6 + 10 unequal charges on the sphere S² with the logarithmic repulsion −ln r

16 classical particles lie on the unit sphere in ℝ³: 6 of kind A with charge q = 1 and 10 of kind B with charge q = 2. A pair at chord distance r has the energy qq′ times −ln r. Enclose the lowest total energy E₀.

Bounds are rounded outwards (lower ones down, upper ones up). Unless stated otherwise, gaps come from the printed bounds.

With t = x·y = 1 − r²/2, two unit charges have f(t) = −½ ln(2 − 2t). The zonal polynomials of S² are P₁ = t, P₂ = (3t² − 1)/2, P₃ = (5t³ − 3t)/2, P₄ = (35t⁴ − 30t² + 3)/8, … By the addition theorem, Σ_ij z_i z_j P_k(t_ij) ≥ 0 for any weights z.

First take z = q. Then any h = Σ c_k P_k ≤ f with c₁, c₂, … ≥ 0 gives E₀ ≥ [676c₀ − 46h(1)]/2, as Σq = 26 and Σq² = 46. That is the Delsarte–Yudin problem for M = 338/23 ≈ 14.696 equal particles. If their low multipoles vanished, a particle's partners would have Σ t^j = M⟨t^j⟩ − 1, with the uniform average ⟨t^j⟩, that is −1, 3.8986, −1, 1.9391, −1, 1.0994, … The best h of degree m touches f at the nodes t of their Gauss or Radau rule, with weights w, and proves 23 Σ w f. The table uses the unrounded t and w.
m | t (w) | f(t) | lower bound
1 | −0.073 (13.7) | −0.3818 | −120.3
2 | −1 (3.36), 0.228 (10.34) | −0.6931, −0.2170 | −105.15
3 | −0.622 (6.58), 0.435 (7.11) | −0.5885, −0.06074 | −99.05
4 | −1 (1.39), −0.389 (6.57), 0.513 (5.74) | −0.6931, −0.5110, 0.01368 | −97.534
5 | −0.841 (2.95), −0.230 (5.64), 0.544 (5.11) | −0.6517, −0.4502, 0.04633 | −97.162

A single h touches f at the same t for all pairs, whatever their charges. Instead give pairs of the kinds a and b their own h_ab = c_ab + Σ G_k[a, b] P_k ≤ f. If the matrices G_k are positive semidefinite, each multipole term T_k = ½ Σ_ij q_i q_j G_k[a_i, a_j] P_k(t_ij) is nonnegative, and E is a constant plus Σ_pairs qq′(f − h_ab) + Σ T_k. A certificate of degree 4, checked in interval arithmetic, is
h_AA = −0.230238 + 0.66393 P₁ + 0.28443 P₂ + 0.13506 P₃ + 0.05165 P₄
h_AB = −0.233408 + 0.6449 P₁ + 0.26051 P₂ + 0.10891 P₃ + 0.03356 P₄
h_BB = −0.238718 + 0.62642 P₁ + 0.23861 P₂ + 0.08843 P₃ + 0.02181 P₄
The G_k pass an exact positivity test, with determinants 3.0×10⁻⁶, 2.4×10⁻⁶, 8.2×10⁻⁵, 2.1×10⁻⁷. The constant is qq′c_ab for each pair, less ½q² Σ_k G_k[a, a] for each particle:
E₀ ≥ 15 × (−0.230238) + 120 × (−0.233408) + 180 × (−0.238718) − 3 × 1.13507 − 20 × 0.97527 = −97.34238.

Semidefinite programs give the best certificates. The middle columns are the dual optimum's nearest shell with at least 0.05 partners, as t (partners), and are uncertified.
degree | A around A | A around B | B around B | lower bound | seconds
1 | −0.008 (5) | −0.05 (6) | −0.094 (9) | −120.3 | 0.07
2 | 0.321 (4.46) | 0.261 (4.29) | 0.197 (6.94) | −105.07 | 0.1
4 | 0.659 (3.27) | 0.562 (1.96) | 0.458 (4.27) | −97.341 | 0.2
5 | 0.731 (2.09) | 0.605 (1.84) | 0.473 (3.9) | −96.884 | 0.2
6 | 0.739 (1.69) | 0.611 (1.94) | 0.47 (3.84) | −96.859 | 0.3
10 | 0.734 (1.27) | 0.617 (2.07) | 0.481 (3.53) | −96.8146 | 0.5
18 | 0.733 (1.31) | 0.617 (2.06) | 0.482 (3.53) | −96.8140 | 0.9

The best of 800 numerical descents (point group C2) has its nearest pairs in these ranges (up to four in a row).
pairs | t (partners) | energy of all such pairs
A around A | 0.77 to 0.69 (3), 0.34 (0.67), 0.12 (1), −0.3 (0.33) | 1.3288
A around B | 0.69 to 0.64 (0.8), 0.55 (0.2), 0.47 (0.2), 0.2 (0.2) | −43.8871
B around B | 0.53 to 0.41 (4.2), −0.32 to −0.45 (3.4), −0.59 (0.4), −0.69 (0.2) | −54.1781
So −96.8140 ≤ E₀ ≤ −96.7364. Relative to the correlation energy (the 35.90 saved over random positions), the gap is 1.2% with a single h of degree 5, and with matrices 66% at degree 1, 23% at 2, 1.7% at 4, 0.41% at 5, 0.34% at 6, 0.22% at 10 and 0.22% at 18.

From unrounded values, the last gap comes from f − h on AB pairs (26%), T₆ (18%), f − h on BB pairs (14%), T₇ (11%) and other terms, each no larger (31% in all). In the degree-18 certificate, the top eigenvectors of G₁, G₂, …, times the charges, weight a B 1.92, 1.76, 1.52, 1.19, 0.76, 0.19 times as much as an A, against the charge ratio 2.